Rydberg blockade on a 20-site patch of the maple-leaf lattice, at detuning Δ = 1.5

20 atoms sit on a triangular grid of spacing 1 (dots are empty):
   .   1   .   .
 .   2   3   4   .
   5   6   7   8
 9  10   .  11  12
  13  14  15  16
 .  17  18  19   .
   .   .  20   .
A radius of 1.3 blockades 40 pairs. No such pair may be doubly excited. In units of half the Rabi frequency, H = −Σ σˣᵢ − Δk on the allowed configurations, where k counts excited atoms and Δ = 1.5. Bound the lowest energy E₀.

Bounds, including those on Hψ/ψ, ⟨k⟩ and the cliques' levels, are rounded outwards (lower ones down, upper ones up). Widths come from the printed bounds.

Keeping the blockade only inside the cliques {1}, {2,3,6}, {4,7,8}, {5,9,10}, {11,12,16}, {13,14,17}, {15}, {18,19,20} enlarges the space, which can only lower the energy. Each clique is then a superatom whose drive grows as √size, with lowest level −(1.5 + √(2.25 + 4×3))/2 > −2.638 and −(1.5 + √(2.25 + 4×1))/2 = −2, so E₀ ≥ −6×2.638 − 2×2 = −19.828.

Off-diagonal elements are ≤ 0, so E₀ ≥ min Hψ/ψ for any ψ > 0 (Barta). The N(k) configurations with k excitations leave at most F(k) atoms free to be excited. Take ψ = 1ᵏ. Then Hψ/ψ (last column) is lowest for an excited set that leaves the most free:
k | N | such a set | its free atoms | F | −k − 1.5k − F ≥
0 | 1 | {} | {1…20} | 20 | −20
1 | 20 | {1} | {4…20} | 17 | −19.5
2 | 150 | {1,4} | {5,6,9…20} | 14 | −19
3 | 530 | {1,4,6} | {9,11…20} | 11 | −18.5
4 | 917 | {1,4,6,9} | {11,12,14…20} | 9 | −19
5 | 744 | {1,4,6,9,12} | {14,15,17,18,19,20} | 6 | −18.5
6 | 258 | {1,4,6,9,17,20} | {11,12,15,16} | 4 | −19
7 | 32 | {1,4,6,9,12,15,17} | {20} | 1 | −18.5
8 | 1 | {1,4,6,9,12,15,17,20} | {} | 0 | −20
So this ψ gives E₀ ≥ −20.00. From above, ψ = 1.1ᵏ weights the rows by N×1.21ᵏ ≈ 1, 24.2, 220, 939, 1966, 1930, 810, 122, 4.59. The unrounded weights give ⟨k⟩ ≥ 4.411, so E₀ ≤ −(1.5 + 2/1.1)⟨k⟩ ≤ −14.63.

Now let ψ be any function of k. Barta gives E₀ ≥ −18.78 if every ratio r(k) = ψ(k+1)/ψ(k) has F(k)r(k) ≤ 18.78 − 1.5k − k/r(k−1). Rounding each down:
  r(0) = 18.78/20 → 0.939
  r(1) = (18.78 − 1.5 − 1/0.939)/17 → 0.953
  r(2) = (18.78 − 3 − 2/0.953)/14 → 0.977
  r(3) = (18.78 − 4.5 − 3/0.977)/11 → 1.019
  r(4) = (18.78 − 6 − 4/1.019)/9 → 0.983
  r(5) = (18.78 − 7.5 − 5/0.983)/6 → 1.032
  r(6) = (18.78 − 9 − 6/1.032)/4 → 0.991
  r(7) = (18.78 − 10.5 − 7/0.991)/1 → 1.216
and finally 18.78 − 12 − 8/1.216 ≈ 0.20 ≥ 0. This is a tridiagonal eigenproblem with squared off-diagonals (k+1)F(k) = 20, 34, 42, 44, 45, 36, 28, 8. Rayleigh's upper bound replaces F(k) by its mean (k+1)N(k+1)/N(k), giving 20, 2²×150/20 ≈ 30.0, 3²×530/150 ≈ 31.8, 4²×917/530 ≈ 27.7, 5²×744/917 ≈ 20.3, 6²×258/744 ≈ 12.5, 7²×32/258 ≈ 6.08, 8²×1/32 ≈ 2.00.

Or each excited atom brings its own factor:
atoms | neighbours | factor | true occupation ≈
1, 20 | 1: {2,3} | 1.29 | 0.76
4, 17 | 4: {3,7,8} | 1.29 | 0.73
9, 12 | 9: {5,10,13} | 1.29 | 0.71
2, 19 | 2: {1,3,5,6} | 0.65 | 0.02
5, 16 | 5: {2,6,9,10} | 0.65 | 0.02
8, 13 | 8: {4,7,11,12} | 0.65 | 0.01
3, 18 | 3: {1,2,4,6,7} | 0.65 | 0.002
6, 15 | 6: {2,3,5,7,10} | 1.29 | 0.68
7, 14 | 7: {3,4,6,8,11} | 0.65 | 0.02
10, 11 | 10: {5,6,9,13,14} | 0.65 | 0.02
Of the 2653 configurations, none is worse than the first of these three:
  {3,5,8,13,16,18} excited, none free: −9 − 6/0.65 ≥ −18.231
  {1,4,6,9,11,14,19} excited, none free: −10.5 − 4/1.29 − 3/0.65 ≥ −18.217
  {1,5,7,12,13,15,20} excited, none free: −10.5 − 4/1.29 − 3/0.65 ≥ −18.217
So E₀ ≥ −18.231, against −20.00 with one factor.

Barta's and Rayleigh's bounds, each optimized separately, with parameters counted after symmetry and widths relative to the 4.2484 that driving provably gains below −12:
  ψ(k), from the two tridiagonal eigenvalues (8 parameters): [−18.7717, −14.7972], 94%
  a factor per excited atom (10 parameters): [−18.1855, −16.2149], 46%
  × a function of k (17 parameters): [−17.4342, −16.2213], 29%
  × a factor per free atom (26 parameters, 0.2 s): [−16.4498, −16.2448], 4.8%
  × pair factors at distance 2 in the blockade graph (46 parameters, 0.7 s): [−16.3406, −16.2463], 2.2%
  eigenvector (all 2653 configurations): [−16.2485, −16.2484]

Elsewhere ψ(k) gives [−4.31, −4.02] at Δ = −4, [−11.89, −9.58] at Δ = 0, [−21.59, −17.54] at Δ = 2 and [−160.41, −160.10] at Δ = 20. For large Δ the ends approach −8Δ − 8/Δ and −8Δ − 2.00/Δ.